Is there a gap in a qubit chain with the moves 001 ↔ 011, 010 ↔ 111 and 100 ↔ 101?

Each site of an infinite chain has the states |0⟩, |1⟩, and H = Σhᵢ, where hᵢ acts on 3 consecutive sites as P₁ + P₂ + P₃ + 2P₄, with orthogonal projectors on
P₁: |001⟩ − 3|011⟩
P₂: |010⟩ + 2|111⟩
P₃: |100⟩ − 2|101⟩
P₄: |110⟩
Bound Δ, the infimum of the positive spectrum over all finite defects and domain walls between zero-energy states.

All bounds are rounded outwards (lower ones down, upper ones up). The percentage width comes from the printed bounds, as does the percentage after “at least”, which is rounded down.

Up to period 3, the repeating pattern on which no term acts is 0.

Upper bounds. H maps a finite defect in such patterns only to other shapes and positions of it, and any positive level among these is at least Δ (z is the Bloch phase per step, tried at ±1). A search of hundreds of defects for low levels gave this example:
- …000 1 000… reaches more than 1000 shapes. Keeping 3, 10, 40, 200, 1000 of them, always adding the narrowest neighbour (widths up to 3, 5, 7, 9, 11), and minimizing ⟨H²⟩/⟨H⟩, which ignores zero modes, gives Δ ≤ 0.804, 0.284, 0.2630, 0.2602, 0.2601, the last at z = 1.

On 4 sites, h₁+h₂ splits the strings on which it acts into connected classes:
0001 0010 0011 0110 0111: [[1,0,−3,0,0], [0,3,0,−3,4], [−3,0,10,0,−3], [0,−3,0,29,0], [0,4,−3,0,17]]/10, characteristic polynomial 5000x⁵ − 30000x⁴ + 56850x³ − 36400x² + 4549x − 8, eigenvalues 0.00178, 0.161, 1.00, 1.90, …
0100 0101 1000 1010 1110 1111: [[2,−2,0,0,2,0], [−2,5,0,0,0,2], [0,0,1,−2,0,0], [0,0,−2,5,0,2], [2,0,0,0,14,0], [0,2,0,2,0,8]]/5, characteristic polynomial 3125x⁶ − 21875x⁵ + 54375x⁴ − 58125x³ + 24980x² − 2640x + 32, eigenvalues 0.0139, 0.131, 0.848, 1.17, …
1001 1011: [[3,−7], [−7,17]]/10, characteristic polynomial 50x² − 100x + 1, eigenvalues (10 − 7√2)/10, (10 + 7√2)/10
1100 1101: [[11,−2], [−2,14]]/5, eigenvalues 2, 3

On 5 sites, h₁+h₂+h₃ has these classes:
the 29 strings connected to 00001: eigenvalues 0.00217, 0.0266, 0.104, 0.155, …
11001 11011: [[23,−7], [−7,37]]/10, characteristic polynomial 50x² − 300x + 401, eigenvalues (30 − 7√2)/10, (30 + 7√2)/10

A short certificate, checked exactly, is M = 0.34{h₁,h₂} + 0.3{h₂,h₃} + 0.25{h₃,h₄} + 0.11{h₄,h₅} + 0.43{h₁,h₃} + 0.3{h₂,h₄} + 0.27{h₃,h₅} + 0.6{h₁,h₄} + 0.4{h₂,h₅} + {h₁,h₅} + ΣᵢΣ_P aᵢ(P) g(P) Pᵢ ≥ 0, where h = Σg(P) P:
projector | g | a₁, a₂, a₃, a₄, a₅ | g − Σa
P₁ | 1 | −0.1, 0.4, 0.3, 0.25, 0.07 | 0.08
P₂ | 1 | 0.31, 0.31, 0.15, 0.1, 0.05 | 0.08
P₃ | 1 | 0.38, 0.05, 0.3, 0.15, 0.04 | 0.08
P₄ | 2 | −0.02, 0.7, 0.75, 0.3, 0.19 | 0.08
The anticommutators have total weight 1 at each distance up to 4, as in H², and farther terms commute and have products ≥ 0. So the translates of M add up to at most H² − 0.08H, and Δ ≥ 0.08.

Lower bounds. Let εₘ be the least nonzero level of m consecutive terms with open ends. Terms more than 2 apart commute, so their products are ≥ 0, and ‖h‖ ≤ 2. Squaring the block and adding its translates, as Knabe did, then gives Δ ≥ (mεₘ − 2² × 2)/(m − 2), which no length below makes positive. More flexibly, a semidefinite program makes Σᵢⱼhᵢhⱼ/(m − |i − j|) − γΣhᵢ/m + Y⊗1 − 1⊗Y ≥ 0 on the block, where Y acts on the excited states of m − 1 terms, within each class of strings that they connect. Over all translates Y cancels and only distant products are missing, so H² ≥ γH and Δ ≥ γ.
m | largest matrix | εₘ ≥ | in the class of | unknowns in Y | γ | seconds
3 | 29 | 0.00217 | 00001 | 42 | fails (≈ −0.059) | 0.03
4 | 63 | 0.00218 | 000001 | 438 | 0.219 | 0.1
5 | 127 | 0.00218 | 0000001 | 2016 | 0.2531 | 2
6 | 255 | 0.00218 | 00000001 | 8128 | 0.2583 | 89

What mattered at m = 4. Each version of that inequality is limited by a worst block state (uncertified), whose products at distance 0, 1, … add up to about the best γ, in units of its energy. With Y = 0 it has 34, 31, 33, 2% of its energy on successive terms, whereas Y forces equal shares.
version | % of its energy in the leading parts of h | products by distance | γ
Y = 0 | P₃: 48, P₂: 37, P₄: 14, P₁: 1 | 1.138, −0.843, −0.839, 0.051 | none
no products beyond distance 2 | P₂: 50, P₁: 22, P₄: 20, P₃: 8 | 1.1950, −0.8965, −0.2040 | 0.0944
full | P₂: 50, P₁: 24, P₄: 19, P₃: 7 | 1.191, −0.991, −0.054, 0.074 | 0.219

So 0.2583 ≤ Δ ≤ 0.2601, a width of 0.69% of the upper bound. The level ε₆ ≤ 0.00219, with ≈0, ≈0, <1, 11, 56, 33% of its energy on successive terms, lies at least 99% below Δ: the ends put it inside the bulk gap.